Bounds on ground-state correlations in the Hubbard model on a chain with four-rings and four sites per cell at n = 7/8

Spin-½ electrons move on an infinite one-dimensional lattice with sites A, B, C and D in each cell. Each cell's bonds, with the far end's cell offset in brackets, are of two types:
  α: A–C, B–D, A–C(1), B–D(1)
  β: C–D, C–D(1)
Coordination numbers are 2 for A and B, and 4 for C and D.

  H = −Σ_bonds t T_ij + Σ_sites U d_i,

with T_ij = Σ_σ (c†_iσ c_jσ + h.c.), n_i = n_i↑ + n_i↓ and d_i = n_i↑ n_i↓. Here t = 1 and U = 2. There are n = 7/8 electrons per site, or 7/2 per cell, and e is the ground-state energy per site. What can be proved about ⟨d(C0)⟩ and ⟨n(A0)⟩ and about other local means, in any ground state averaged over the translations and point symmetries of H? Sites are named by position, so B1 is site B of cell 1.

Bounds and proved ranges are rounded outwards (lower ends down, upper ends up). Percentages and ratios come from the printed numbers.

Averaging also over spin rotations changes none of the means bounded here. The state's expectation values (moments) have the given density, and obey four more kinds of constraint. Minimizing and maximizing a mean over all symmetric moments that do so is a semidefinite program, whose dual certifies the range.

Positivity: ⟨O†O⟩ ≥ 0 for every O on one bond, and for all linear combinations of the following. Operators are taken from windows: those of radius 0 to 3, counted in bonds, around the site C0 hold 1, 5, 10 and 14 sites. The largest supplies c_i; b_i. That of radius 1 supplies S_i; {n_i, n_i²}; c_i c_i; c†_i c_j; c_i c_j; ñ_i c_j; S_i c_j; c†_i c_j c_j; S_i S_j; S_i c_l; ñ_i c_l. Here a pair i, j is a bond; l is two bonds from i; ñ_i = n_i − 1; b_iσ = (2n_i,−σ − 1)c_iσ; S is the spin. Adjoints and all spin components are included. Positivity is also imposed for all O on the sites A0 C0 D1, A0 C0 C1, A0 A1 C1, C0 D0 D1 and A0 C0 D0. These involve 831 moments and give e ≥ −1.1418.

Energy: a ground state lies below every trial state. Uncorrelated sites, filled at random so as to minimize just the on-site terms, have energy 0. A Hartree–Fock state with no appreciable local spins and about equal densities on equivalent sites gives e ≤ −1.0186. Matrix-product states of bond dimension 16, 40 and 100 give e ≤ −0.9861, −1.0357 and −1.0565. So the moments' energy is held below −1.0565.

Stationarity: ⟨[H, O]⟩ = 0 for every number-conserving O. A search among O of low degree gave 25 independent equations with no new moments, raising the bound to −1.1405. Of four simple examples, the three most violated without stationarity follow. We write P_ij = c†_i↑ c†_i↓ c_j↓ c_j↑ + h.c., X_ij = Σ_σ (c†_iσ c_jσ + h.c.) n_i,−σ, Y_ij = Σ_σ (c†_iσ c_jσ + h.c.)(n_i,−σ − n_j,−σ)², S_ij = ½ c†_i σ c_j + h.c. (σ being the Pauli matrices) and R_kij = c†_k↑ c†_k↓ (c_i↓ c_j↑ + c_j↓ c_i↑) + h.c.
O = Σ_σ n_i,−σ c†_iσ c_jσ − h.c., with i = C1, j = A1, gives after merging equivalent terms
  4⟨d(C1)⟩ − ⟨n(A1) n(C1)⟩ + 4⟨S(A1)·S(C1)⟩ + 2⟨P(A1,C1)⟩ − ⟨X(A1,C1)⟩ + ⟨X(C1,A1)⟩ + ⟨Y(A1,C1)⟩ + ⟨X(C1,C2)⟩ − 0.5⟨n(C1) T(A1,D1)⟩ + 2⟨S(C1)·S(A1,D1)⟩ + ⟨R(C1,A1,D1)⟩ − 0.5⟨n(C1) T(A1,D2)⟩ + 2⟨S(C1)·S(A1,D2)⟩ + ⟨R(C1,A1,D2)⟩ − 0.5⟨n(C1) T(A0,A1)⟩ + 2⟨S(C1)·S(A0,A1)⟩ + ⟨R(C1,A0,A1)⟩ = 0.
Without stationarity, the moments found at the lowest and highest ⟨d(C0)⟩ make it −1.28 and 1.16.
O = Σ_σ c†_iσ c_jσ − h.c., with i = C1, j = A1, gives after merging equivalent terms
  −2⟨n(A1)⟩ + 2⟨n(C1)⟩ − 2⟨X(A1,C1)⟩ + 2⟨X(C1,A1)⟩ − ⟨T(A1,D1)⟩ − ⟨T(A1,D2)⟩ + ⟨T(C1,C2)⟩ − ⟨T(A0,A1)⟩ = 0.
From the best trial state's unrounded means these terms are about −1.7195, 1.7805, −0.8334, 0.8950, 0.1859, −0.2345, 0.1639 and −0.2329, with sum 0.0050. Without stationarity, the moments found at the lowest and highest ⟨d(C0)⟩ make it −1.22 and 1.15.
O = Σ_σ n_i,−σ c†_iσ c_jσ − h.c., with i = D1, j = C1, gives after merging equivalent terms
  4⟨d(C1)⟩ + ⟨X(D1,A1)⟩ + ⟨X(C1,B1)⟩ − ⟨n(C1) n(D1)⟩ + 4⟨S(C1)·S(D1)⟩ + 2⟨P(C1,D1)⟩ + ⟨Y(C1,D1)⟩ + ⟨X(D1,D2)⟩ − 0.5⟨n(D1) T(B1,C1)⟩ + 2⟨S(D1)·S(B1,C1)⟩ + ⟨R(D1,B1,C1)⟩ − 0.5⟨n(D1) T(B0,C1)⟩ + 2⟨S(D1)·S(B0,C1)⟩ + ⟨R(D1,B0,C1)⟩ − 0.5⟨n(D1) T(C0,C1)⟩ + 2⟨S(D1)·S(C0,C1)⟩ + ⟨R(D1,C0,C1)⟩ = 0.
Without stationarity, the moments found at the lowest and highest ⟨d(C0)⟩ make it −0.54 and 0.35.

Stability: the state is a ground state of H − μN for some chemical potential μ, so ⟨O†[H − μN, O]⟩ ≥ 0. This is imposed for linear combinations of one-site operators from the window of radius 1. Since μ is unknown, they have to conserve N. For Hermitian O it is the sum rule ⟨[O, [H, O]]⟩ ≥ 0:
  O = d(C0) gives 2⟨X(C0,A0)⟩ + 2⟨X(C0,D0)⟩ ≥ 0;
  O = n(C0) gives 2⟨T(A0,C0)⟩ + 2⟨T(C0,D0)⟩ ≥ 0.

The table has the proved ranges as constraints are added, and then as some are weakened again.
constraints | ⟨d(C0)⟩ | ⟨n(A0)⟩ | seconds
single bonds and energy | 0.000 to 0.646 | 0.220 to 1.462 | <0.1
positivity and energy | 0.038 to 0.268 | 0.638 to 1.096 | 4
+ stationarity | 0.084 to 0.219 | 0.747 to 0.984 | 4
+ stability | 0.084 to 0.219 | 0.747 to 0.984 | 5
all four, with the mean-field ceiling −1.0186 | 0.072 to 0.242 | 0.713 to 1.010 | 4
no energy ceiling | 0.000 to 0.619 | 0.307 to 1.432 | 3
no energy ceiling and no stability | 0.000 to 0.651 | 0.261 to 1.493 | 4
For ⟨d(C0)⟩, stationarity narrows the range by 41%. With no ceiling it is 4.6 times as wide. For ⟨n(A0)⟩, stationarity narrows the range by 48%. With no ceiling it is 4.7 times as wide, and there stability cuts 8.7% of the range.

With all constraints, the proved ranges are these, beside uncertified values.
mean | bonds apart | proved range | best trial state | mean field
⟨n(A0)⟩ | 0 | 0.747 to 0.984 | 0.860 | 0.860
⟨n(C0)⟩ | 0 | 0.766 to 1.003 | 0.890 | 0.890
⟨d(C0)⟩ | 0 | 0.084 to 0.219 | 0.151 | 0.198
⟨d(A0)⟩ | 0 | 0.044 to 0.198 | 0.116 | 0.185
⟨T(C0,D0)⟩ | 1 | 0.397 to 0.787 | 0.584 | 0.577
⟨T(A0,C0)⟩ | 1 | 0.857 to 1.156 | 1.031 | 1.113
⟨T(A0,D1)⟩ | 2 | −0.312 to 0.548 | 0.234 | 0.106
⟨T(A0,D0)⟩ | 2 | −0.459 to 0.388 | −0.186 | −0.091
⟨T(D0,D1)⟩ | 2 | −0.254 to 0.551 | 0.164 | 0.199
⟨S(A0)·S(C0)⟩ | 1 | −0.270 to −0.051 | −0.151 | −0.116
⟨S(C0)·S(D0)⟩ | 1 | −0.216 to 0.074 | −0.041 | −0.031
⟨S(A0)·S(A1)⟩ | 2 | −0.364 to 0.157 | 0.002 | −0.007
⟨S(A0)·S(D1)⟩ | 2 | −0.239 to 0.127 | 0.003 | −0.001
⟨n(C0) n(D0)⟩ | 1 | 0.459 to 1.026 | 0.754 | 0.751
⟨n(A0) n(C0)⟩ | 1 | 0.529 to 0.756 | 0.661 | 0.611
⟨n(A0) n(D1)⟩ | 2 | 0.581 to 0.936 | 0.754 | 0.764

The sign of the spin correlation is antiferromagnetic for ⟨S(A0)·S(C0)⟩, and left open for ⟨S(C0)·S(D0)⟩, ⟨S(A0)·S(A1)⟩ and ⟨S(A0)·S(D1)⟩. The ranges prove, for instance, ⟨T(A0,C0)⟩ > ⟨T(C0,D0)⟩. They exclude none of the mean-field values. The energy itself is known to 8.0% of the 1.0565 gained over the uncorrelated sites: −1.1405 ≤ e ≤ −1.0565.